Is there a bond in the 5gφ state of an electron and the charges 1 and 1/3?

An electron in ℝ³ has H = −½Δ − 1/r_A − 1/(3r_B) in atomic units, with A and B fixed R apart. In ξ = (r_A+r_B)/R and η = (r_B−r_A)/R, the level that becomes 5g in the united atom, 5gφ, has axial angular momentum m = 3, no node in ξ and one node in η. With its energy E(R), does W = E + 1/(3R) have a well, or dip under its limit at infinite R?

Bounds are rounded outwards (lower ones down, upper ones up), with the well's depth rounded down and distances after "good to" up. The percentage comes from the printed numbers.

4fφ and 5gφ never cross, so at large R they end at −1/32 (n = 4 on A) and −1/50 (n = 5 on A), 5gφ with parabolic numbers n₁ = 0, n₂ = 1. There W ≈ −1/50 − 5/(2R²) + 75/R³ (uncertified), which attracts at long range through the n = 5 state's dipole in the field of charge 1/3.

With E = −2p²/R², 2r_Ar_B(H−E) is the sum of X = −∂(ξ²−1)∂ + 9/(ξ²−1) + p²(ξ²−1) − (4/3)Rξ on ξ > 1 and Y = −∂(1−η²)∂ + 9/(1−η²) + p²(1−η²) − (2/3)Rη on |η| < 1. X's lowest eigenvalue α and Y's second β grow with p and cancel at the level, so 5gφ lies above a trial energy exactly when α + β > 0 there. On Laguerre and Legendre series, X and Y are diagonal plus a sum of squares. Dropping the squares beyond a cut gives exact floors under α and β, and zeroing the coefficients beyond it gives ceilings.
An uncertified scan of the curve suggests three distances, and their energies the trial value W = −0.02035, where p² = (1/6)R + 0.010175R²:
R = 40, p² ≈ 22.947: α ≥ −34.79 and β ≥ 34.89, so α + β ≥ 0.1.
R = 50, p² ≈ 33.771: α ≤ −40.57 and β ≤ 40.53, so α + β ≤ −0.04.
R = 60, p² ≈ 46.630: α ≥ −46.18 and β ≥ 46.21, so α + β ≥ 0.03.
So W is under −0.02035 at 50 but above it at 40 and 60, and has a minimum between. Shorter cuts at N Laguerre and L Legendre terms show how many that takes:
N | L | W(40) ≥ | W(50) ≤ | W(60) ≥ | well? | time
2 | 3 | −0.042212 | −0.016856 | −0.062273 | undecided | 9 ms
2 | 5 | −0.024843 | −0.019533 | −0.030438 | undecided | 8 ms
2 | 7 | −0.020661 | −0.020284 | −0.023601 | undecided | 9 ms
2 | 9 | −0.020490 | −0.020338 | −0.020551 | undecided | 9 ms
3 | 11 | −0.020291 | −0.020368 | −0.020335 | yes | 9 ms
4 | 13 | −0.020290 | −0.020369 | −0.020333 | yes | 9 ms

Closer triples narrow it. W(50) is at least 1.1×10⁻⁷ under W(48) and 3.6×10⁻⁶ under W(52). W(49) is at least 2.6×10⁻⁸ under W(48.8) and 1.7×10⁻⁸ under W(49.2). So a minimum lies within 0.2 of 49, where W ≤ −0.020369.

Here are more enclosures along 5gφ. The kinetic energy T, and W's slope, which the virial theorem gives as −(W+T)/R from unrounded values, are uncertified.
R | E | W + 1/50 | T | slope
29 | [−0.030972, −0.030971] | [0.000522, 0.000524] | 0.0241 | −0.00016
39 | [−0.028811, −0.028810] | [−0.000264, −0.000262] | 0.0214 | −2.9×10⁻⁵
50 | [−0.027036, −0.027035] | [−0.000370, −0.000368] | 0.0203 | 9.9×10⁻⁷
61 | [−0.025793, −0.025792] | [−0.000329, −0.000327] | 0.0200 | 5.0×10⁻⁶
78 | [−0.024520, −0.024519] | [−0.000247, −0.000245] | 0.0199 | 4.2×10⁻⁶
120 | [−0.022907, −0.022906] | [−0.000130, −0.000128] | 0.0199 | 1.8×10⁻⁶
150 | [−0.022311, −0.022310] | [−0.000089, −0.000087] | 0.0199 | 1.0×10⁻⁶

To cover the gaps between these points, note that the product RE falls as R grows, with slope −T. So a floor under E at R keeps W ≥ −0.0207 inwards as far as (RE + 1/3)/(−0.0207):
E(150) ≥ −0.02232 gives RW ≥ −3.348 + 1/3, good to 145.7.
E(145.7) ≥ −0.02239 gives RW ≥ −3.262223 + 1/3, good to 141.5.
E(141.5) ≥ −0.02246 gives RW ≥ −3.17809 + 1/3, good to 137.5.
E(137.5) ≥ −0.02253 gives RW ≥ −3.097875 + 1/3, good to 133.6.
E(133.6) ≥ −0.02261 gives RW ≥ −3.020696 + 1/3, good to 129.9.
E(129.9) ≥ −0.02268 gives RW ≥ −2.946132 + 1/3, good to 126.3.
E(126.3) ≥ −0.02276 gives RW ≥ −2.874588 + 1/3, good to 122.8.
E(122.8) ≥ −0.02284 gives RW ≥ −2.804752 + 1/3, good to 119.4.
E(119.4) ≥ −0.02293 gives RW ≥ −2.737842 + 1/3, good to 116.2.
E(116.2) ≥ −0.02301 gives RW ≥ −2.673762 + 1/3, good to 113.1.
In all, 82 steps reach 0, the shortest 0.73 long at R = 47.1. W ≥ −0.02043 takes 237 steps (1.8 s). W ≥ −0.02038 takes 596 steps (4.7 s).

So the least W for R ≤ 150 is in [−0.02038, −0.020369], a gap of 3.0% of the depth 0.000369 that comes next. 5gφ is bound by at least 0.000369 hartree (0.010 eV) against −1/50. Multiplying both charges by t, at R/t, multiplies E by t² and the repulsion by t³, so it stays bound for t < 1 + 0.000369×49/(1/3), which is at least 1.054.